Weighted cluster bounds for the Hubbard model on the triangular lattice at n = 7/4

Spin-½ electrons move on an infinite two-dimensional lattice. The bond vectors, in the lattice basis, are (1,0), (0,1), (1,1). Each site has six bonds.

  H = −Σ_bonds t T_ij + Σ_sites U d_i,

with T_ij = Σ_σ (c†_iσ c_jσ + h.c.), n_i = n_i↑ + n_i↓ and d_i = n_i↑ n_i↓. Here t = 1 and U = 2. There are n = 7/4 electrons per site, and e is the ground-state energy per site. How well do clusters of 2 to 8 sites, and stars, bound e from below?

Bounds are rounded outwards (lower ones down, upper ones up), and levels are rounded down unless marked “about”; a tiny safety margin can shift even round values. Unless stated otherwise, gaps and percentages come from the printed numbers.

Single bonds. Sharing each site's terms equally among its bonds writes H as a sum of two-site operators h.
  3 per cell: h = −T_12 + (1/3)(d_1 + d_2). Its covalent and even ionic singlets form [[0, −2], [−2, 1/3]]. With N = 0 to 4 electrons the lowest levels are 0, −1, 1/6 − (1/6)√145 ≥ −1.8403, −2/3 and 2/3.
A bond holds N = 7/2 on average, and the cheapest mixture has N = 3 and 4, with weights 1/2 and 1/2, so e ≥ 3 × [1/2 × (−0.6667) + 1/2 × (0.6666)] ≥ −0.0002.

Stars. Give each site its own terms, with μ = 4.5, and half of each of its bonds. Its neighbours then enter through a single orbital 2, with hopping ½√(Σt²).
  Σt² = 6 × 1², so h = −√1.5 T_12 + 2 d_1 − 4.5 n_1, with lowest levels 0, −2.25 − 0.25√105 ≥ −4.8118, −7.9699, −7.5 and −7 for N = 0 to 4.
So e ≥ −7.9699 + 4.5 × 1.75 = −0.0949.

Upper bounds come from trial states. Uncorrelated sites, filled at random so as to minimize just the on-site terms, have energy 1.5. A Hartree–Fock state with no appreciable local spins and about equal densities on all sites gives e ≤ 0.8598. Separate strips holding 5/6 of the bonds, in matrix-product states of bond dimension 50, give e ≤ 0.9114. A gap is the distance from a lower bound to 0.8598, relative to the energy 1.5 − 0.8598 = 0.6402 gained over the uncorrelated sites.

Anderson's clusters. Averaging a ground state over the lattice's symmetries keeps its energy and gives equivalent terms equal means. So if a cluster operator h has the same total coefficient, for each type of term, as one cell of H − μ Σ n_i, then e − 1.75μ = ⟨h⟩, which is at least the lowest level λ of h over all sectors of particle number and Sᶻ. Each bound has its own best μ, and a cluster's means refer to a mixture of the lowest states of h with the right density. The table gives the lower bound on e when each total is shared equally, and when the shares are optimized. Sites are named by position, so 10 is the site at (1,0).
row | sites | shape | bonds | largest sector | equal weights | optimized | gap | seconds
(a) | 00 01 11 | triangle | 3 | 9 | 0.7499 | 0.7499 | 17% | <0.1
(b) | 00 01 10 11 | two triangles | 5 | 36 | 0.5630 | 0.7499 | 17% | <0.1
(c) | 00 01 02 11 12 | three triangles | 7 | 100 | 0.6487 | 0.7499 | 17% | <0.1
(d) | 00 01 02 11 12 22 | four triangles | 9 | 400 | 0.6909 | 0.7499 | 17% | 0.2
(e) | 00 01 10 11 12 21 | four triangles | 9 | 400 | 0.6201 | 0.7499 | 17% | 0.3
(f) | 00 01 10 11 12 21 22 | six triangles | 12 | 1225 | 0.6521 | 0.7535 | 17% | 0.8
(g) | 00 01 02 10 11 12 21 22 | seven triangles | 14 | 4900 | 0.6730 | 0.7537 | 17% | 8
With equal weights (b), (c), (d), (e), (f) and (g) each lose to some smaller cluster. Optimized, (f) with 7 sites beats every equal-weight row.

Number the sites as listed, from 1. Row (b) has bonds 12 13 14 24 34. Its optimized weights, at μ = 5, round to
  h = −2(T_12 + T_13 + T_24 + T_34)/4 − T_14 + 0.75(d_1 + d_4)/2 + 1.25(d_2 + d_3)/2 − 2.75(n_1 + n_4)/2 − 2.25(n_2 + n_3)/2.
With 0, 1, 2, … electrons the lowest levels are about 0.00, −2.93, −5.74, −6.80, −7.59, −7.82, −8.000, −8.000, −8.000. The proved minimum gives e ≥ −8.0001 + 5 × 1.75 = 0.7499.

Row (f) has bonds 12 13 14 24 25 34 36 45 46 47 57 67. In its certificate, at μ = 4.87, h is the sum over rows of the coefficient times the average of the operators.
operators | equal share | mean at equal shares (uncertified) | optimized coefficient, rounded
T_ij, total −3:
  T_12, T_13, T_25, T_36, T_57, T_67 | 1/2 | 0.58 | −1.03
  T_14, T_24, T_34, T_45, T_46, T_47 | 1/2 | 0.002 | −1.97
d_i, total 2:
  d_1, d_2, d_3, d_5, d_6, d_7 | 6/7 | 0.72 | 1.77
  d_4 | 1/7 | 1.00 | 0.23
n_i, total −4.87:
  n_1, n_2, n_3, n_5, n_6, n_7 | 6/7 | 1.71 | −3.66
  n_4 | 1/7 | 2.00 | −1.21
The levels are about 0.00, −1.90, −3.71, −4.47, −5.24, −5.92, −6.59, −6.91, −7.23, −7.47, −7.67, −7.742, −7.769, −7.768, −7.740. The proved minimum gives e ≥ −7.7694 + 4.87 × 1.75 = 0.7531. A separate certificate, not shown, has less rounded coefficients, and its own minimum over all particle numbers gives 0.7535. Equal weights let ⟨T_12⟩ exceed ⟨T_14⟩ by 0.58, and the optimum brings both to about 0.25.

Reweighting (f) gains 0.1014, or 49% of its gap at equal weights. By the unrounded bounds of separate runs, reweighting only T_ij gives 37% of that gain, only n_i gives 18% and only d_i gives 18%. Reweighting all but T_ij gives 19%, all but n_i gives 89% and all but d_i gives over 99%.

The gap 0.1063 of (f) splits among the terms of H by the difference of their uncertified means:
term | coefficient per site | mean in the bound | in the best trial state | part of the gap
T_ij | −3 | 0.2497 | 0.2238 | 0.0777
d_i | 2 | 0.7513 | 0.7656 | 0.0286

Result: 0.7537 ≤ e ≤ 0.8598, a gap of 17%. The lower bound comes from row (g), by a separate certificate that is not shown.